Two-electron density-matrix bounds for hydrogen selenide (H₂Se) with Se–H at 2.1 Å, (6e, 5o)

The model geometry is C2v, with these bond lengths in Å: each Se–H 1.47. Angle: H1–Se–H2 91°. From there Se–H1 and Se–H2 are set to 2.1 Å, the pieces moving rigidly. H is the Coulomb Hamiltonian of 6 electrons in the 5 natural orbitals of a ¹A₁ CASSCF/def2-TZVP solution, with 15 inner orbitals (8 a₁, 1 a₂, 3 b₁, 3 b₂) kept full. This finite model is defined by its integrals in double precision, and its lower bounds say nothing about the continuum.

Orbitals (C2v labels; main atomic weights):
1 (b₁): Se 4pπ
2 (a₁): σ(Se–H); Se 4p 56%, H 1s 44%
3 (b₂): σ(Se–H); Se 4p 52%, H 1s 47%
4 (b₂): σ*(Se–H); H 1s 52%, Se 4p 48%
5 (a₁): σ*(Se–H); H 1s 53%, Se 4p 43%

The determinant Φ with occupations |22200⟩ lies at −2400.8405 hartree. E is H's lowest singlet eigenvalue, in millihartree (mEh) from there, and −E will be called the correlation energy. How closely does each positivity condition bound E, and what does it forbid?

Energy bounds are rounded outwards (lower ones down, upper ones up). The gaps and percentages that follow come from the printed numbers, and are rounded down where marked ≥.

⟨H⟩ is linear in the one- and two-electron density matrices (the moments), so its minimum under conditions that every state obeys is a lower bound, here certified in interval arithmetic. The minimizing moments are called the optimum. With annihilators a, occupations n = a†a and their total N, ⟨B†B⟩ ≥ 0 for any linear combination B of monomials aa (D), a†a† (Q) or a†a (G). For aaa (T1) or a†aa (T2), the three-electron terms cancel in ⟨B†B + BB†⟩ ≥ 0. The moments are spin-invariant, and obey the sum rules ⟨X(N − 6)⟩ = ⟨XS_z⟩ = 0 for X = 1 or a†a. So the 6 electrons form 6 singlet and 9 triplet pairs, and the 4 holes 3 and 3. The 70 distinct moments fill blocks of these sizes.
operators | A₁ | A₂ | B₁ | B₂
D, Q, spin 0 | 7 | 2 | 2 | 4
D, Q, spin 1 | 2 | 2 | 2 | 4
G, spin 0 | 9 | 4 | 4 | 8
G, spin 1 | 9 | 4 | 4 | 8
T1, spin 1/2 | 12 | 8 | 8 | 12
T1, spin 3/2 | 2 | 4 | 2 | 2
T2, spin 1/2 | 38 | 24 | 25 | 38
T2, spin 3/2 | 14 | 12 | 10 | 14

H couples Φ by V = 145 mEh to a function with occupations |21111⟩ that lies Δ = 652 above it, so those two alone reach about Δ/2 − √(V² + Δ²/4) = −31. Full CI (18 ¹A₁ functions) gives a state Ψ with the leading weights |22200⟩ 0.851, |21111⟩ 0.067, |22020⟩ 0.028, |20202⟩ 0.026, |22002⟩ 0.011, |20220⟩ 0.011 and occupations 1.999, 1.847, 1.843, 0.157, 0.154. Ψ proves E ≤ −87.1114 and is numerically exact, so a lower bound's gap to that is its own slack. Among cheaper upper bounds, CISD (11 functions) gives −81.1 and CISDT (15 functions) gives −81.2.

In the ladder, Pauli caps each spin orbital at one electron. An eigenvalue is the least value of a condition's mean square over B with coefficients of norm 1, and the last column has those below −10⁻⁵ of the next two conditions, at each optimum.
conditions | E ≥ | gap | gap over −E | seconds | eigenvalues
D | −860 | 772.8886 | 887% | 0.04 | Q −1.9, G −5.7
D+Pauli | −661 | 573.8886 | 659% | 0.04 | Q −1.0, G −3.4
DQ | −143.5 | 56.3886 | 65% | 0.05 | G −0.50, T1 −0.23
DG | −94.08 | 6.9686 | 8.0% | 0.07 | Q −0.088, T1 −0.038
DQG | −89.36 | 2.2486 | 2.6% | 0.1 | T1 −0.011, T2 −0.019
DQG+T1 | −87.448 | 0.3366 | 0.39% | 0.2 | T2 −0.0019
DQG+T2 | −87.1506 | 0.0392 | 0.045% | 0.3 | –
DQG+T1+T2 | −87.1500 | 0.0386 | 0.044% | 0.3 | –

D alone lets orbital 3 [σ(Se–H)] hold 2.83 electrons, and Pauli closes 26% of the D gap.

The D+Pauli optimum violates Q, for example on orbitals 2, 3 [σ(Se–H)]. Take B₁ = a†₂↑a†₃↓ and B₂ = a†₂↓a†₃↑.
rounded mean of | Ψ | D+Pauli
B₁†B₁ = (1−n₂↑)(1−n₃↓) = 1 − n₂↑ − n₃↓ + n₂↑n₃↓ | 0.040 | −0.096
B₂†B₂ = (1−n₂↓)(1−n₃↑) = 1 − n₂↓ − n₃↑ + n₂↓n₃↑ | 0.040 | −0.096
B₁†B₂ = a₃↓a₂↑a†₂↓a†₃↑ = a†₂↓a†₃↑a₃↓a₂↑ | −0.034 | 0.874
The last column's −0.096 for B₁ is already impossible, and the cross term makes it worse. For B = B₁ − B₂, ⟨B†B⟩ = −0.096 − 0.096 − 2×0.874 = −1.940, against 0.148 in Ψ. In all, Q closes 90% of the D+Pauli gap. Imposing this 2×2 block alone gives E ≥ −605, or 11% of the gain from Q. All of Q on these 2 orbitals gives E ≥ −542, or 23% of that gain.

The DQ optimum violates G, for example on orbitals 2, 3 [σ(Se–H)] and 4, 5 [σ*(Se–H)]. Take B₁ = a†₅↑a₂↑, B₂ = a†₅↓a₂↓ and B₃ = a†₃↑a₄↑.
rounded mean of | Ψ | DQ
B₁†B₁ = n₂↑(1−n₅↑) = n₂↑ − n₂↑n₅↑ | 0.895 | 0.892
B₂†B₂ = n₂↓(1−n₅↓) = n₂↓ − n₂↓n₅↓ | 0.895 | 0.892
B₃†B₃ = (1−n₃↑)n₄↑ = n₄↑ − n₃↑n₄↑ | 0.050 | 0.107
B₁†B₂ = a†₂↑a₅↑a†₅↓a₂↓ = −a†₂↑a†₅↓a₅↑a₂↓ | 0.000 | 0.000
B₁†B₃ = a†₂↑a₅↑a†₃↑a₄↑ = −a†₂↑a†₃↑a₅↑a₄↑ | 0.002 | −0.309
B₂†B₃ = a†₂↓a₅↓a†₃↑a₄↑ = −a†₂↓a†₃↑a₅↓a₄↑ | −0.129 | −0.324
For B = B₁ + B₂ + 3B₃, the last column gives ⟨B†B⟩ = 0.892 + 0.892 + 9×0.107 + 2×0.000 − 6×0.309 − 6×0.324 = −1.051, against 1.478 in Ψ. In all, G closes 96% of the DQ gap. Imposing this 3×3 block alone gives E ≥ −128.9, or 27% of the gain from G. All of G on these 4 orbitals gives E ≥ −90.08, or 99% of that gain.

The DG optimum violates Q, for example on orbitals 1 [Se 4pπ], 3 [σ(Se–H)] and 4 [σ*(Se–H)]. Take B₁ = a†₃↑a†₄↓ and B₂ = a†₁↑a†₁↓.
rounded mean of | Ψ | DG
B₁†B₁ = (1−n₃↑)(1−n₄↓) = 1 − n₃↑ − n₄↓ + n₃↑n₄↓ | 0.027 | 0.013
B₂†B₂ = (1−n₁↑)(1−n₁↓) = 1 − n₁↑ − n₁↓ + n₁↑n₁↓ | 0.001 | −0.001
B₁†B₂ = a₄↓a₃↑a†₁↑a†₁↓ = a†₁↑a†₁↓a₄↓a₃↑ | 0.000 | 0.028
The last column's −0.001 for B₂ is already impossible, and the cross term makes it worse. For B = B₁ − B₂, ⟨B†B⟩ = 0.013 − 0.001 − 2×0.028 = −0.044, against 0.028 in Ψ. In all, Q closes 68% of the DG gap. Imposing this 2×2 block alone gives E ≥ −93.53, or 12% of the gain from Q. All of Q on these 3 orbitals gives E ≥ −92.21, or 40% of that gain.

The DQG optimum violates T1, for example on orbitals 2, 3 [σ(Se–H)] and 5 [σ*(Se–H)]. Take B₁ = a₅↑a₃↓a₃↑ and B₂ = a₅↑a₂↓a₂↑ (braces are anticommutators).
rounded mean of | Ψ | DQG
{B₁†, B₁} = n₃↑n₃↓n₅↑ + (1−n₃↑)(1−n₃↓)(1−n₅↑) = 1 − n₃↑ − n₃↓ − n₅↑ + n₃↑n₃↓ + n₃↑n₅↑ + n₃↓n₅↑ | 0.054 | 0.067
{B₂†, B₂} = n₂↑n₂↓n₅↑ + (1−n₂↑)(1−n₂↓)(1−n₅↑) | 0.022 | 0.014
{B₁†, B₂} = [n₅↑ + (1−n₅↑)]a†₃↑a†₃↓a₂↓a₂↑ = a†₃↑a†₃↓a₂↓a₂↑ | 0.034 | 0.040
In the last column the cross term's size exceeds the Cauchy–Schwarz limit √(0.067×0.014) = 0.031. For B = B₁ − 2B₂, ⟨B†B + BB†⟩ = 0.067 + 4×0.014 − 4×0.040 = −0.037, against 0.006 in Ψ. In all, T1 closes 85% of the DQG gap. Imposing this 2×2 block alone gives E ≥ −88.870, or 26% of the gain from T1. All of T1 on these 3 orbitals gives E ≥ −88.867, or 26% of that gain.

The DQG optimum violates T2, for example on orbitals 2, 3 [σ(Se–H)] and 4 [σ*(Se–H)]. Take B₁ = a†₃↓a₄↑a₂↑ and B₂ = a†₂↓a₄↑a₃↑.
rounded mean of | Ψ | DQG
{B₁†, B₁} = n₂↑(1−n₃↓)n₄↑ + (1−n₂↑)n₃↓(1−n₄↑) = n₃↓ − n₂↑n₃↓ + n₂↑n₄↑ − n₃↓n₄↑ | 0.054 | 0.067
{B₂†, B₂} = (1−n₂↓)n₃↑n₄↑ + n₂↓(1−n₃↑)(1−n₄↑) | 0.022 | 0.013
{B₁†, B₂} = −[n₄↑ + (1−n₄↑)]a†₂↑a†₂↓a₃↓a₃↑ = −a†₂↑a†₂↓a₃↓a₃↑ | −0.034 | −0.040
In the last column the cross term's size exceeds the Cauchy–Schwarz limit √(0.067×0.013) = 0.030. For B = B₁ + 2B₂, ⟨B†B + BB†⟩ = 0.067 + 4×0.013 − 4×0.040 = −0.041, against 0.006 in Ψ. In all, T2 closes 98% of the DQG gap. Imposing this 2×2 block alone gives E ≥ −88.485, or 40% of the gain from T2. All of T2 on these 3 orbitals gives E ≥ −88.254, or 50% of that gain.

T2 closes 89% of the DQG+T1 gap. Its eigenvalue −0.0019 at that optimum belongs to B = 0.34 n₄↓a₃↑ + 0.31 n₄↑a₃↑ + 0.27 a†₅↑a₄↑a₂↑ + 0.24 a†₅↓a₄↓a₂↑ − 0.23 a†₃↓a₄↓a₄↑ + …

The optima's moments, here and above, are uncertified. In this selection, n with no arrow counts both spins, and S is an orbital's spin.
rounded mean of | Ψ | DQG+T1+T2 | DQG+T1 | DQG | DQ
n₁ | 1.999 | 1.999 | 1.997 | 1.995 | 1.998
n₂ | 1.847 | 1.847 | 1.847 | 1.845 | 1.785
n₃ | 1.843 | 1.844 | 1.843 | 1.840 | 1.785
n₄ | 0.157 | 0.157 | 0.158 | 0.162 | 0.216
n₅ | 0.154 | 0.154 | 0.155 | 0.158 | 0.215
a†₄↑a†₄↓a₃↓a₃↑ | −0.166 | −0.166 | −0.169 | −0.200 | −0.289
a†₅↑a†₅↓a₂↓a₂↑ | −0.161 | −0.162 | −0.164 | −0.194 | −0.289
a†₅↑a†₅↓a₃↓a₃↑ | −0.104 | −0.104 | −0.102 | −0.096 | −0.065
S₂·S₃ | −0.051 | −0.051 | −0.054 | −0.040 | −0.014

So −87.1500 ≤ E ≤ −87.1114. CISD provably holds at least 81.1/89.36 ≥ 90.7% of the correlation energy by DQG, and 81.1/87.1500 ≥ 93.0% by DQG+T1+T2.